The saturation field of the two-orbital Hubbard model on the honeycomb lattice

Spin-½ electrons move on an infinite two-dimensional lattice with sites A and B in each cell. Each site i also has a second orbital, labelled i′. Each cell's bonds, with the far end's cell offset in brackets, are A–B, B–A(1,0), B–A(0,1). Each site has three bonds.

  H = Σ_bonds [−t T_ij − t′ T_i′j′] + Σ_sites [(U/2) q_i² + (U₂/2) q_i′² + U′ q_i q_i′],

with T_ij = Σ_σ (c†_iσ c_jσ + h.c.) and q_i = n_i − 1. Here t = 1, t′ = 0.2, U = 4, U₂ = 4 and U′ = 4. There are n = 2 electrons per site, or 4 per cell. A field adds −ω times the total Sᶻ. What is the least ω = ω_c at which the state with all spins up is a ground state?

Bounds are rounded outwards (lower ones down, upper ones up), and Lanczos's values of Δ up; a tiny safety margin can shift even round values. Percentages come from the printed bounds.

A lower bound on ω_c. The polarized state cannot hop, and is an eigenstate of H with energy 0 per site. If one flipped spin changes H by Δ, a dilute gas of them wins for ω < −Δ. Apply S⁻_A − S⁻_B, summed over the cells R with phase exp(ik·R) at k = (0, 0). Lanczos's recursion from this state has the diagonal elements 0, 4, 4, 4, 4 and squared couplings 12, 8, 12, 20/3. Two vectors give Δ = 2 − √(4 + 12) ≤ −2.0000, and further ones −2.3548, −2.5056 and −2.5447.
A larger basis has every configuration, up to translation, that H reaches in a few steps from a flip within one site. With 152 of them, the lowest Δ is about −2.506 at k = (0, 0), −2.233 at (0, π/2), −1.746 at (0, π), −2.147 at (π/3, −π/3), −1.381 at (2π/3, −2π/3), −2.044 at (2π/3, 2π/3) and −1.768 at (π, π/2). At k = (0, 0) the proved bounds are:
steps | configurations | ω_c is at least
1 | 32 | 1.9999
2 | 80 | 2.3548
3 | 152 | 2.5056
4 | 248 | 2.5474
6 | 512 | 2.5719
8 | 872 | 2.5755
The flip can also fall apart. A hole at k = (0, 0) changes H by at most −1.0000, and a distant down electron at k = (0, 0) by at most −1.0000, so ω_c ≥ 2, which is no better.

An upper bound. Spread the terms of one cell of H − ωSᶻ over equivalent places in a cluster operator h. The whole is then a positive sum of symmetric copies of h, so if all spins up is lowest in each, it is an exact ground state. The table has the least ω for which this was proved, with each type of term's total shared equally and with the shares optimized. All sites are equivalent. Sites are named by position, so B10 is site B of cell (1,0).
row | sites | bonds | equal weights | optimized | excess over 2.5755 | seconds
(a) | A00 B00 | 1 | 4.325 | 4.325 | 68% | <0.1
(b) | A00 B00 A01 | 2 | 4.295 | 3.773 | 46% | 0.3
(c) | A00 B00 A01 A10 | 3 | 4.681 | 3.465 | 35% | 14

Row (a), with sites numbered from 1 as listed, has bonds 12. At ω = 4.33, take
  h = −3 T_12 − 0.6 T_1′2′ + 4(q_1² + q_2²)/2 + 4(q_1′² + q_2′²)/2 + 8(q_1 q_1′ + q_2 q_2′)/2 − 8.66(Sᶻ_1 + Sᶻ_2)/2 − 8.66(Sᶻ_1′ + Sᶻ_2′)/2.
All spins up has −8.66. With Sᶻ lower by ½, 1, 3/2, … the lowest levels exceed that by about 1.17, 0.005, 2.98, 3.76, 7.31, 8.67, 14.16, 17.32. So ω_c ≤ 4.33. The table's 4.325 has a separate certificate, not shown, with less rounded coefficients.

Row (b) has bonds 12 23. At ω = 3.78, take
  h = −3(T_12 + T_23)/2 − 0.6(T_1′2′ + T_2′3′)/2 + 1.114(q_1² + q_3²)/2 + 2.886 q_2² + 2.667(q_1′² + q_3′²)/2 + 1.333 q_2′² + 5.333(q_1 q_1′ + q_3 q_3′)/2 + 2.667 q_2 q_2′ − 3.783(Sᶻ_1 + Sᶻ_3)/2 − 3.777 Sᶻ_2 − 5.04(Sᶻ_1′ + Sᶻ_3′)/2 − 2.52 Sᶻ_2′.
All spins up has −7.56. The levels exceed that by about 0.46, 0.005, 1.19, 1.67, 3.27, 3.91, 5.79, 6.51, 8.64, 9.30, 13.19, 15.12. So ω_c ≤ 3.78. The table's 3.773 has a separate certificate.

Row (c) has bonds 12 23 24. At ω = 3.47, take
  h = −3(T_12 + T_23 + T_24)/3 − 0.6(T_1′2′ + T_2′3′ + T_2′4′)/3 + 1.268(q_1² + q_3² + q_4²)/3 + 2.732 q_2² + 3(q_1′² + q_3′² + q_4′²)/3 + q_2′² + 6(q_1 q_1′ + q_3 q_3′ + q_4 q_4′)/3 + 2 q_2 q_2′ − 3.473(Sᶻ_1 + Sᶻ_3 + Sᶻ_4)/3 − 3.467 Sᶻ_2 − 5.205(Sᶻ_1′ + Sᶻ_3′ + Sᶻ_4′)/3 − 1.735 Sᶻ_2′.
All spins up has −6.94. The levels exceed that by about 0.28, 0.003, 0.78, 0.98, 1.72, 1.90, 3.00, 3.47, 4.74, 5.27, 6.70, 7.10, 8.66, 9.01, 12.48, 13.88. So ω_c ≤ 3.47. The table's 3.465 has a separate certificate.

Row (c) is best, and equal weights reach only 4.295. Result: 2.5755 ≤ ω_c ≤ 3.465. So no larger complex can lie more than 0.8895 per flip below the best of the trial states. The upper bound comes from the separate certificate for row (c).